Certifying the spin gap of a ring of 11 sites with bonds to first and second neighbours in the Hubbard model

The 11 sites have one orbital each, and the 22 bonds are 1–2–…–11, 1–3, 1–10, 1–11, 2–4, 2–11, 3–5, 4–6, 5–7, 6–8, 7–9, 8–10 and 9–11. The Hamiltonian is H = −t Σ hᵢⱼ + U Σ nᵢ↑nᵢ↓, where hᵢⱼ = Σσ (c†ᵢσ cⱼσ + h.c.) hops along a bond. Here t = 1 and U = 2, so energies are in units of t.

For nine electrons in this finite lattice model, E(S) is the lowest energy with total spin S. Which spin lies lowest, and by how much?

Bounds are rounded outwards (lower ones down, upper ones up). Gaps and percentages come from the rounded numbers.

The one-electron levels are −4, −2.513 (twice), 0.236 (twice), 0.479 (twice), 1.594 (twice) and 2.204 (twice), so nine free electrons leave an open shell, with three in the two orbitals at 0.236. The table has the first four of the five possible spins.

S | multiplets | free electrons | E(S) ≤ (Lanczos vector)
1/2 | 76,230 | −17.34 | −14.300
3/2 | 58,080 | −17.10 | −14.208
5/2 | 16,335 | −14.11 | −11.901
7/2 | 1,760 | −10.00 | −8.699

The trial states suggest Δ = E(3/2) − E(1/2) ≈ 0.092, but a positive lower bound on Δ needs a lower bound on E(3/2) above −14.300. We minimize ⟨H⟩ over moments for which ⟨A†B⟩ is a positive semidefinite matrix, and verify the dual solution in interval arithmetic. The sector enters as ⟨A†Z⟩ = 0 for Z = Σnᵢ − 9 and the total Sᶻ − S and S⁺, which annihilate a multiplet's top state. Moments are averaged over the 22 permutations of the sites that preserve H. Rung 0 draws A and B from 1, cᵢσ, nᵢ, nᵢ↑nᵢ↓, cᵢ↑cᵢ↓ and the spins Sᵢ, and each later rung adds a family, all together with adjoints, spin-rotated images and i ↔ j.

rung | added | moments | seconds | E(1/2) ≥ | E(3/2) ≥ | Δ ≥ | Δ ≤
0 | – | 53 and 53 | 0.07 | −17.344 | −17.102 | −2.802 | 3.136
1 | nᵢ↓cᵢ↑ on the 11 sites | 73 and 73 | 0.08 | −15.408 | −14.682 | −0.382 | 1.200
2 | Sᶻᵢcⱼ↑ + S⁻ᵢcⱼ↓ on the 22 bonds | 247 and 247 | 0.6 | −14.726 | −14.488 | −0.188 | 0.518
3 | Sᶻᵢcₖ↑ + S⁻ᵢcₖ↓ on the 22 pairs i, k two bonds apart | 575 and 575 | 3.6 | −14.613 | −14.378 | −0.078 | 0.405
4 | c†c and cc on all 55 pairs (the D, Q and G conditions) | 1036 and 1036 | 24 | −14.459 | −14.302 | −0.002 | 0.251
5 | c†ⱼ↓cᵢ↑cᵢ↓ on the 22 bonds | 1401 and 1401 | 37 | −14.429 | −14.281 | 0.019 | 0.221
6 | nᵢcⱼ↑ on the 22 bonds | 1880 and 1880 | 69 | −14.422 | −14.276 | 0.024 | 0.214

Rung 5 is the first to prove Δ > 0 at these digits, and the last bracket is 207% as wide as the expected gap. For the other spins, rung 0 without the condition on S⁺ gives E(S) ≥ −14.110 for all S ≥ 5/2. So the ground state is a doublet, and these bounds put every other spin at least 0.024 higher. The differences of each rung's two lower bounds, 0.726, 0.238, 0.235, 0.157, 0.148 and 0.146 from rung 1 on, are only estimates. At rung 6, a rotation-invariant mixture with only ⟨S²⟩ ≥ 15/4 has 856 moments and gives E(3/2) ≥ −14.345, a loss of 0.069. Keeping Sᶻ = 3/2 but dropping the condition on S⁺ gives −14.278, a loss of 0.002.

Some uncertified moments at rung 6, beside the symmetry-averaged trial states', are:

moment | S = 1/2, optimum | S = 1/2, trial | S = 3/2, optimum | S = 3/2, trial
⟨Sᶻ₁⟩ | 0.045 | 0.045 | 0.136 | 0.136
⟨h₁₂⟩ | 0.523 | 0.498 | 0.684 | 0.687
⟨h₁₃⟩ | 0.997 | 1.032 | 0.829 | 0.833
electrons per orbital at −2.513 | 1.953 | 1.964 | 1.957 | 1.967
electrons per orbital at 0.236 | 1.309 | 1.364 | 0.997 | 0.996
electrons per orbital at 0.479 | 0.204 | 0.133 | 0.523 | 0.514
electrons per orbital at 1.594 | 0.026 | 0.024 | 0.019 | 0.017
electrons per orbital at 2.204 | 0.021 | 0.025 | 0.015 | 0.016

For other values of U the first rungs give these lower bounds on Δ.

U | E(1/2) ≤ | E(3/2) ≤ | difference | rung 1 | rung 2 | rung 3 | rung 4 | rung 5 | rung 6
−8 | −39.958 | −35.017 | 4.941 | 2.951 | 3.109 | 3.339 | 3.919 | 4.080 | 4.207
−2 | −21.657 | −20.733 | 0.924 | 0.485 | 0.539 | 0.673 | 0.815 | 0.842 | 0.852
1 | −15.683 | −15.559 | 0.124 | −0.022 | 0.031 | 0.073 | 0.100 | 0.106 | 0.108
4 | −12.194 | −12.081 | 0.113 | −1.079 | −0.536 | −0.340 | −0.201 | −0.153 | −0.142
8 | −10.010 | −9.660 | 0.350 | −1.692 | −0.719 | −0.468 | −0.313 | −0.258 | −0.235
16 | −8.252 | −7.948 | 0.304 | −1.996 | −0.858 | −0.580 | −0.431 | −0.381 | −0.347